Order of two Bloch levels at Y in a rectangular lattice with plane group p2mg

A particle in the infinite continuum has H = −∇² + V, with

V = 0.3 C₁ + 0.3 C₂ + 0.3 C₃
C₁ = cos y
C₂ = sin x sin y
C₃ = cos 2x cos y

The coordinates are the phases bᵢ·r of the cell's reciprocal basis, so ∇² = ∂x² + 1.5∂y², with energies in units of ħ²b₁²/2m. Reciprocal vectors G = (h, j) have integer entries, and |G|² = h² + 1.5j².

At Bloch vector k = (0, 1/2), sector A is even under (x, y) → (−x + π, y) and (x + π, −y). Sector B is even under (−x + π, y), and odd under (x + π, −y). Bound their lowest levels, E_A and E_B, and Δ = E_B − E_A.

Bounds are rounded outwards (lower ones down, upper ones up). Percentages, and bounds on Δ for this V, come from the printed numbers.

Term by term V ≥ −(0.3×1 + 0.3×1 + 0.3×1) = −0.9, and subdividing the cell proves V ≥ v = −0.601.

Sector A has symmetrized waves of kinetic energy 0.375, 1.375, 3.375, …, of which eight are needed.

function | kinetic energy t | mean square
f₁ = cos(y/2) | 0.375 | 1/2
f₂ = sin x sin(y/2) | 1.375 | 1/4
f₃ = cos(3y/2) | 3.375 | 1/2
f₄ = cos 2x cos(y/2) | 4.375 | 1/4
f₅ = sin x sin(3y/2) | 4.375 | 1/4
f₆ = cos 2x cos(3y/2) | 7.375 | 1/4
f₇ = sin 3x sin(y/2) | 9.375 | 1/4
f₈ = sin 3x sin(3y/2) | 12.375 | 1/4

C₁f₁ = (1/2) f₁ + (1/2) f₃
C₂f₁ = (1/2) f₂ + (1/2) f₅
C₃f₁ = (1/2) f₄ + (1/2) f₆
Vf₁ = 0.15 f₁ + 0.15 f₂ + 0.15 f₃ + 0.15 f₄ + 0.15 f₅ + 0.15 f₆
C₁f₂ = −(1/2) f₂ + (1/2) f₅
C₂f₂ = (1/4) f₁ − (1/4) f₃ − (1/4) f₄ + (1/4) f₆
C₃f₂ = (1/4) f₂ − (1/4) f₅ − (1/4) f₇ + (1/4) f₈
Vf₂ = 0.075 f₁ − 0.075 f₂ − 0.075 f₃ − 0.075 f₄ + 0.075 f₅ + 0.075 f₆ − 0.075 f₇ + 0.075 f₈

So f₁ has energy θ = 0.375 + 0.15 = 0.525, and squared couplings (after normalization) w₂ = 0.15²/2 = 0.01125, w₃ = 0.15² = 0.0225, w₄ = 0.15²/2 = 0.01125, w₅ = 0.15²/2 = 0.01125 and w₆ = 0.15²/2 = 0.01125. Orthogonal to f₁ and f₂, H ≥ t + v ≥ 3.375 − 0.601 = 2.774. So E = 0.4908 is a lower bound if the Schur complement of H − E on f₁ and f₂ is nonnegative. Each other function lowers that by at most the product of its couplings over t + v − E, which leaves 1/2 × [[a, b], [b, c]], with
a = 0.0342 − 0.0225/2.2832 − 0.0225/3.2832 − 0.01125/6.2832 ≥ 0.0157
c = 0.4046 − 0.005625/2.2832 − 0.005625/3.2832 − 0.0028125/6.2832 − 0.0028125/8.2832 − 0.0028125/11.2832 ≥ 0.39938
|b| = |0.075 + 0.01125/2.2832 − 0.005625/6.2832| ≤ 0.07904
As a > 0 and ac ≥ b², E_A ≥ 0.4908. From above, f₁ + u f₂ has energy (0.525 + 0.15 u + 0.65 u²)/(1 + 0.5 u²), and u = −0.19 gives E_A ≤ 0.5108.

Sector B starts at t = 0.375, 1.375, 3.375, …, of which eight are needed.

function | t | mean square
g₁ = sin(y/2) | 0.375 | 1/2
g₂ = sin x cos(y/2) | 1.375 | 1/4
g₃ = sin(3y/2) | 3.375 | 1/2
g₄ = cos 2x sin(y/2) | 4.375 | 1/4
g₅ = sin x cos(3y/2) | 4.375 | 1/4
g₆ = cos 2x sin(3y/2) | 7.375 | 1/4
g₇ = sin 3x cos(y/2) | 9.375 | 1/4
g₈ = sin 3x cos(3y/2) | 12.375 | 1/4

C₁g₁ = −(1/2) g₁ + (1/2) g₃
C₂g₁ = (1/2) g₂ − (1/2) g₅
C₃g₁ = −(1/2) g₄ + (1/2) g₆
Vg₁ = −0.15 g₁ + 0.15 g₂ + 0.15 g₃ − 0.15 g₄ − 0.15 g₅ + 0.15 g₆
C₁g₂ = (1/2) g₂ + (1/2) g₅
C₂g₂ = (1/4) g₁ + (1/4) g₃ − (1/4) g₄ − (1/4) g₆
C₃g₂ = −(1/4) g₂ − (1/4) g₅ + (1/4) g₇ + (1/4) g₈
Vg₂ = 0.075 g₁ + 0.075 g₂ + 0.075 g₃ − 0.075 g₄ + 0.075 g₅ − 0.075 g₆ + 0.075 g₇ + 0.075 g₈

Here θ = 0.375 − 0.15 = 0.225, and w₂ = 0.15²/2 = 0.01125, w₃ = 0.15² = 0.0225, w₄ = 0.15²/2 = 0.01125, w₅ = 0.15²/2 = 0.01125 and w₆ = 0.15²/2 = 0.01125. Keeping g₁ and g₂, with E = 0.2 below 3.375 − 0.601:
a = 0.025 − 0.0225/2.574 − 0.0225/3.574 − 0.01125/6.574 ≥ 0.00825
c = 0.625 − 0.005625/2.574 − 0.005625/3.574 − 0.0028125/6.574 − 0.0028125/8.574 − 0.0028125/11.574 ≥ 0.62024
|b| = |0.075 − 0.01125/2.574 + 0.005625/6.574| ≤ 0.07149
As a > 0 and ac ≥ b², E_B ≥ 0.2. From above, g₁ + u g₂ has energy (0.225 + 0.15 u + 0.725 u²)/(1 + 0.5 u²), and u = −0.12 gives E_B ≤ 0.2159.

So far −0.3108 ≤ Δ ≤ −0.2749, which already puts B lower. Now let P project on a sector's n functions of least kinetic energy, listed above or not. Ritz's upper bound ignores the rest. Schur's lower bound keeps the couplings to them, but lowers V to −0.601 among them. Aronszajn's lowers W = V + 0.601 ≥ 0 to WP(PWP)⁻¹PW, and also bounds the second level, which Temple's inequality needs.

sector | n | Ritz (upper) | Schur | Aronszajn | Temple | (upper − best lower)/splitting | time
A | 1 | 0.525 | 0.469 | 0.473 | 0.297 | 18% | 4 ms
A | 3 | 0.5015 | 0.4936 | 0.4937 | 0.4639 | 2.7% | 4 ms
A | 8 | 0.494927 | 0.494898 | 0.494898 | 0.494535 | 0.0099% | 4 ms
A | 19 | 0.49489994 | 0.49489993 | 0.49489993 | 0.49489989 | 3.4×10⁻⁶% | 4 ms
B | 1 | 0.225 | 0.189 | 0.191 | 0.110 | 12% | 4 ms
B | 3 | 0.2097 | 0.2011 | 0.2014 | 0.1804 | 2.8% | 4 ms
B | 8 | 0.202180 | 0.202162 | 0.202163 | 0.202015 | 0.0058% | 4 ms
B | 19 | 0.20216369 | 0.20216368 | 0.20216368 | 0.20216366 | 3.4×10⁻⁶% | 3 ms

Hence −0.29273626 ≤ Δ ≤ −0.29273624, and B is lower. Among all the levels at this k (uncertified), E_A is band 2 and E_B is band 1.

First-order perturbation theory gives Δ = −0.3. Second order gives 0.525 − 0.01125/1 − 0.0225/3 − 0.0225/4 − 0.01125/7 ≈ 0.4990 for A, which is provably too high, by about 1.4% of |Δ|. For B it gives 0.225 − 0.01125/1 − 0.0225/3 − 0.0225/4 − 0.01125/7 ≈ 0.1990, which is provably too low, by about 1.1% of |Δ|.

By Hellmann–Feynman, ⟨C⟩ is a level's slope in that term's amplitude. The means in the converged states are uncertified, and the last column is proved.

term | mean in f₁ | in state A | in g₁ | in state B | Δ without the term
C₁ | 1/2 | 0.43 | −1/2 | −0.54 | [−0.000259, −0.000258]
C₂ | 0 | −0.12 | 0 | −0.07 | [−0.300, −0.299]
C₃ | 0 | −0.02 | 0 | −0.03 | [−0.292, −0.291]